A trapped particle with a non-parabolic dispersion

(a) A particle in three dimensions has the energy K + 4r², with ħ = 1 and K = 36p⁴ − 36p², where p is the size of its momentum. Enclose its lowest level, written 4E₀.
(b) Enclose its lowest level with angular momentum ℓ = 2, written 4E₀. The rest is as in (a).
(c) Enclose its lowest level with angular momentum ℓ = 3, written 4E₀. The rest is as in (a).

Bounds are rounded outwards (lower ones down, upper ones up). Gaps and percentages come from the rounded numbers as printed.

(a) In momentum space the trap acts as the kinetic energy and K as the potential. Renaming p as r and dividing by 4 gives H = −∇² + V. Here V = 9r⁴ − 9r². The ground state has no node, so work among radial states. Here ∇²ψ = ψ″ + 2ψ′/r, with weight r².

For real W(r), integrating ‖ψ′ + Wψ‖² by parts gives H = A†A + U, with A = d/dr + W and U = V + div W − W², where div W = W′ + 2W/r (it is enough to treat ψ that vanish near r = 0). As A†A ≥ 0, E₀ ≥ inf U, and a number lies under U if the difference can be written with no negative term.

With W = ar, U = 9r⁴ − (a² + 9)r² + 3a, and inf U is largest near a = 2.05. For W = 2r,
  div W = 6 and W² = 4r²
  U = 9r⁴ − 13r² + 6
  U − 47/36 = 9r⁴ − 13r² + 169/36 = 9(r² − 13/18)² ≥ 0
so E₀ ≥ 47/36 > 1.305.

With W = br² + a, U = (9 − b²)r⁴ − (2ab + 9)r² + 4br − a² + 2a/r, and inf U is largest near a = 0.163 and b = 2.52. For W = 5r²/2 + 1/6,
  div W = 10r + 1/(3r) and W² = 25r⁴/4 + 5r²/6 + 1/36
  U = 11r⁴/4 − 59r²/6 + 10r − 1/36 + 1/(3r)
  r(U − 19/6) = 11r⁵/4 − 59r³/6 + 10r² − 115r/36 + 1/3 = (r − 11/12)²[(r − 1/4)²(11r/4 + 768/121) + 5915r²/117128 + 5583r/85184] + 6697r⁴/351384 + 119r³/766656 ≥ 0
so E₀ ≥ 19/6 > 3.166.

Upper bound. The mean energy of any trial state is at least E₀. The state ψ = e^(−ar²/2) has ⟨rⁿ⁺²⟩/⟨rⁿ⟩ = (n + 3)/(2a), and kinetic energy 3a/2. So ⟨H⟩ = 3a/2 + 135/(4a²) − 27/(2a), which has a minimum near a = 2.73, and a = 3 gives E₀ ≤ 9/2 + 15/4 − 9/2 = 15/4 = 3.75.

A more flexible state does better. Take ψ = (1 + 5r²/3)φ with φ = e^(−2r²), so that ψ′/φ = −20r³/3 − 2r/3. Averaging over the normalized φ², ⟨rⁿ⁺²⟩/⟨rⁿ⟩ = (n + 3)/8, so ⟨r²⟩ = 3/8, ⟨r⁴⟩ = 15/64, ⟨r⁶⟩ = 105/512 and ⟨r⁸⟩ = 945/4096. Then
  norm = ⟨25r⁴/9 + 10r²/3 + 1⟩ = 125/192 + 5/4 + 1 = 557/192
  kinetic = ⟨400r⁶/9 + 80r⁴/9 + 4r²/9⟩ = 875/96 + 25/12 + 1/6 = 1091/96
  potential = ⟨25r⁸ + 5r⁶ − 21r⁴ − 9r²⟩ = 23625/4096 + 525/512 − 315/64 − 27/8 = −6159/4096
and E₀ ≤ (1091/96 − 6159/4096)/(557/192) < 3.400.

So 3.166 ≤ E₀ ≤ 3.400, a gap of 4.2% of the zero-point energy (5.61). Numerically (uncertified) E₀ ≈ 3.3590. On the same scale the lower bounds 1.305 and 3.166 miss it by 37% and 3.4%, and the upper bounds 3.750 and 3.400 by 7.0% and 0.73%.

(b) Here V = 9r⁴ − 9r². Writing ψ = r²Yf(r), with Y a spherical harmonic, makes f a radial function in 7 dimensions, with ∇²f = f″ + 6f′/r and weight r⁶.

For real W(r), integrating ‖f′ + Wf‖² by parts gives H = A†A + U, with A = d/dr + W and U = V + div W − W², where div W = W′ + 6W/r (it is enough to treat f that vanish near r = 0).

With W = ar, U = 9r⁴ − (a² + 9)r² + 7a, and inf U is largest near a = 3.24. For W = 3r,
  div W = 21 and W² = 9r²
  U = 9r⁴ − 18r² + 21
  U − 12 = 9r⁴ − 18r² + 9 = 9(r² − 1)² ≥ 0
so E₀ ≥ 12.

Upper bound. The state f = e^(−ar²/2) has ⟨rⁿ⁺²⟩/⟨rⁿ⟩ = (n + 7)/(2a), and kinetic energy 7a/2. So ⟨H⟩ = 7a/2 + 567/(4a²) − 63/(2a), which has a minimum near a = 3.64, and a = 7/2 gives E₀ ≤ 49/4 + 81/7 − 9 = 415/28 < 14.83.

A more flexible state does better. Take f = (1 + 10r²/3)φ with φ = e^(−5r²/2), so that f′/φ = 5r/3 − 50r³/3. Averaging over the normalized φ², ⟨rⁿ⁺²⟩/⟨rⁿ⟩ = (n + 7)/10, so ⟨r²⟩ = 7/10, ⟨r⁴⟩ = 63/100, ⟨r⁶⟩ = 693/1000 and ⟨r⁸⟩ = 9009/10000. Then
  norm = ⟨100r⁴/9 + 20r²/3 + 1⟩ = 7 + 14/3 + 1 = 38/3
  kinetic = ⟨2500r⁶/9 − 500r⁴/9 + 25r²/9⟩ = 385/2 − 35 + 35/18 = 1435/9
  potential = ⟨100r⁸ − 40r⁶ − 51r⁴ − 9r²⟩ = 9009/100 − 693/25 − 3213/100 − 63/10 = 1197/50
and E₀ ≤ (1435/9 + 1197/50)/(38/3) = 82523/5700 < 14.48.

So 12.00 ≤ E₀ ≤ 14.48, a gap of 15% of the height above the bottom of the well (16.7). Numerically (uncertified) E₀ ≈ 14.437. On the same scale the lower bound misses it by 15%, and the upper bounds 14.83 and 14.48 by 2.4% and 0.26%.

(c) Here V = 9r⁴ − 9r². Writing ψ = r³Yf(r), with Y a spherical harmonic, makes f a radial function in 9 dimensions, with ∇²f = f″ + 8f′/r and weight r⁸.

For real W(r), integrating ‖f′ + Wf‖² by parts gives H = A†A + U, with A = d/dr + W and U = V + div W − W², where div W = W′ + 8W/r (it is enough to treat f that vanish near r = 0).

With W = ar, U = 9r⁴ − (a² + 9)r² + 9a, and inf U is largest near a = 3.64. For W = 4r,
  div W = 36 and W² = 16r²
  U = 9r⁴ − 25r² + 36
  U − 149/8 = 9r⁴ − 25r² + 139/8 = 9(r² − 25/18)² + 1/72 ≥ 0
so E₀ ≥ 149/8 > 18.62.

Upper bound. Take f = φ = r^(4/3) e^(−5r²/2), so that f′/φ = 4/(3r) − 5r. Averaging over the normalized φ², ⟨rⁿ⁺²⟩/⟨rⁿ⟩ = (3n + 35)/30, so ⟨1/r²⟩ = 30/29, ⟨r²⟩ = 7/6 and ⟨r⁴⟩ = 287/180. Then
  kinetic = ⟨25r² − 40/3 + 16/(9r²)⟩ = 175/6 − 40/3 + 160/87 = 1025/58
  potential = ⟨9r⁴ − 9r²⟩ = 287/20 − 21/2 = 77/20
and E₀ ≤ 1025/58 + 77/20 = 12483/580 < 21.53.

So 18.62 ≤ E₀ ≤ 21.53, a gap of 12% of the height above the bottom of the well (23.7). Numerically (uncertified) E₀ ≈ 21.440. On the same scale the lower bound misses it by 12%, and the upper by 0.38%.